Exactly solvable pieces for the spin-1 Heisenberg model on a modulated body-centred cubic lattice, J = (1/4, 1)

Spins 1 sit on an infinite body-centred cubic lattice with a periodic pattern of couplings. Its 3D cell has four sites (A1, A2, B, C), and B(−1,0,0) is B shifted by (−1,0,0) cells. Each cell's 16 bonds form two symmetry classes:
class 1, J₁ = 1/4: A1–B, A1–B(−1,0,0), A1–B(0,1,0), A1–B(−1,1,0), A2–B, A2–B(−1,0,0), A2–B(0,0,1), A2–B(−1,0,1) (making a connected net)
class 2, J₂ = 1: A1–C, A1–C(1,0,0), A1–C(0,0,−1), A1–C(1,0,−1), A2–C, A2–C(1,0,0), A2–C(0,−1,0), A2–C(1,−1,0) (making a connected net)
H = Σ J Sᵢ·Sⱼ counts each bond once, with ħ = 1. Bound the ground-state energy per site, e.

Decimal bounds are rounded outwards (lower ones down, upper ones up). Gaps and percentages come from the printed numbers.

Let cₖ be the mean of ⟨S·S⟩ over class k. The classes have 2 and 2 bonds per site, so e = (1/2)c₁ + 2c₂. An operator inequality on a small piece, averaged over its symmetry copies, constrains c₁ and c₂ in any state. Minimizing e under such constraints gives a lower bound. A piece's sites are numbered as listed, and a sum of spins shares its letter with its quantum number.

Single bonds allow −2 ≤ c₁, c₂ ≤ 1, so e ≥ −5, with the optimum c = (−2, −2).

Stars.
(a) On the eight-arm star {A1, B, C, B(−1,0,0), B(0,1,0), C(1,0,0), C(0,0,−1), B(−1,1,0), C(1,0,−1)}, K = S₂+…+S₉ and T = S₁+K give S₁·K = (1/2)T(T+1) − (1/2)K(K+1) − 1, with minimum −9 at (K, T) = (8, 7) (next −8 at (7, 6), then −7 at (6, 5)). Its bonds 1–2, 1–4, 1–5, 1–8 (class 1) and 1–3, 1–6, 1–7, 1–9 (class 2) give 4c₁ + 4c₂ ≥ −9, which the last optimum's −16 violates.
(b) The eight-arm star {C, A1, A2, A1(−1,0,0), A1(0,0,1), A2(−1,0,0), A2(0,1,0), A1(−1,0,1), A2(−1,1,0)} has the levels of (a). Its eight bonds of class 2 give 8c₂ ≥ −9, which the last optimum's −16 violates.
By (a) and (b), e = (1/8)(4c₁ + 4c₂) + (3/16)(8c₂) ≥ −9/8 − 27/16 = −45/16, now at c = (−9/8, −9/8).

Complete multipartite pieces.
(c) On the complete bipartite graph of 2 + 4 sites {B, B(1,0,0), A1(1,0,0), A2(1,0,0), A1(1,−1,0), A2(1,0,−1)}, K = S₁+S₂, L = S₃+S₄+S₅+S₆ and T = K+L give K·L = (1/2)T(T+1) − (1/2)L(L+1) − (1/2)K(K+1), with minimum −10 at (K, L, T) = (2, 4, 2) (next −8 at (2, 3, 1)). Its eight bonds of class 1 give 8c₁ ≥ −10, which the last optimum's −9 satisfies.
They gain nothing, as c = (−9/8, −9/8) still satisfies all 5 inequalities kept for these pieces. The others aren't listed here.

Trial states give upper bounds.
Put B and C down and A1 and A2 up in every cell. Then 8 of 8 and 8 of 8 bonds are antiparallel, so c = (−1, −1) and e ≤ −5/2 = −2.5.
On each antiparallel bond, with i up and j down, now apply exp(−2iθ SˣᵢSʸⱼ), and write s = sin θ, u = cos θ. These gates commute, and a partner of spin S shortens a site's mean spin by u^(2S). Summing 2S over a site's partners gives m = 16. With g = uᵐ⁻¹, a gated bond's ⟨S·S⟩ is multiplied by gᵢgⱼ + s(gᵢ + gⱼ):
  c₁ = −u³⁰ − 2su¹⁵
  c₂ = −u³⁰ − 2su¹⁵
At s = 0.06, c ≈ (−1.06414, −1.06414) and e ≤ −2.6603.

Each row keeps the pieces above it, except in the last column. Gaps run from the exact fractions above to the −2.6603 of the gated state, relative to its magnitude.
pieces added | inequalities kept for these pieces (the strongest for each left side) | e ≥ | gap | e ≥ from these and single bonds
single bonds | 4 | −5.0000 | 88% | −5.0000
stars | 7 | −2.8125 | 5.7% | −2.8125
complete multipartite pieces | 5 | −2.8125 | 5.7% | −3.1250
The last column also rests on:
  8c₂ ≥ −10, from equal weights on the complete bipartite graph of 2 + 4 sites {C, C(1,0,0), A1, A2, A1(0,0,1), A2(0,1,0)}
  for complete multipartite pieces, e = (1/16)(8c₁) + (1/4)(8c₂) ≥ −5/8 − 5/2 = −25/8
Of the inequalities kept in all rows together, eight aren't printed above, as no bound in the table needs them.

So −2.8125 ≤ e ≤ −2.6603. The gated state leaves slack 0.4869 in (a) and 0.4869 in (b). Multiplied by 1/8 and 3/16, that is 40% and 60% of the gap of 0.1522. With e ≤ −2.6603, single bonds and the lettered inequalities force −1.227 ≤ c₁ ≤ −0.820; −1.125 ≤ c₂ ≤ −1.023. Separable pairs have c₂ ≥ −1, so there are entangled bonds in class 2.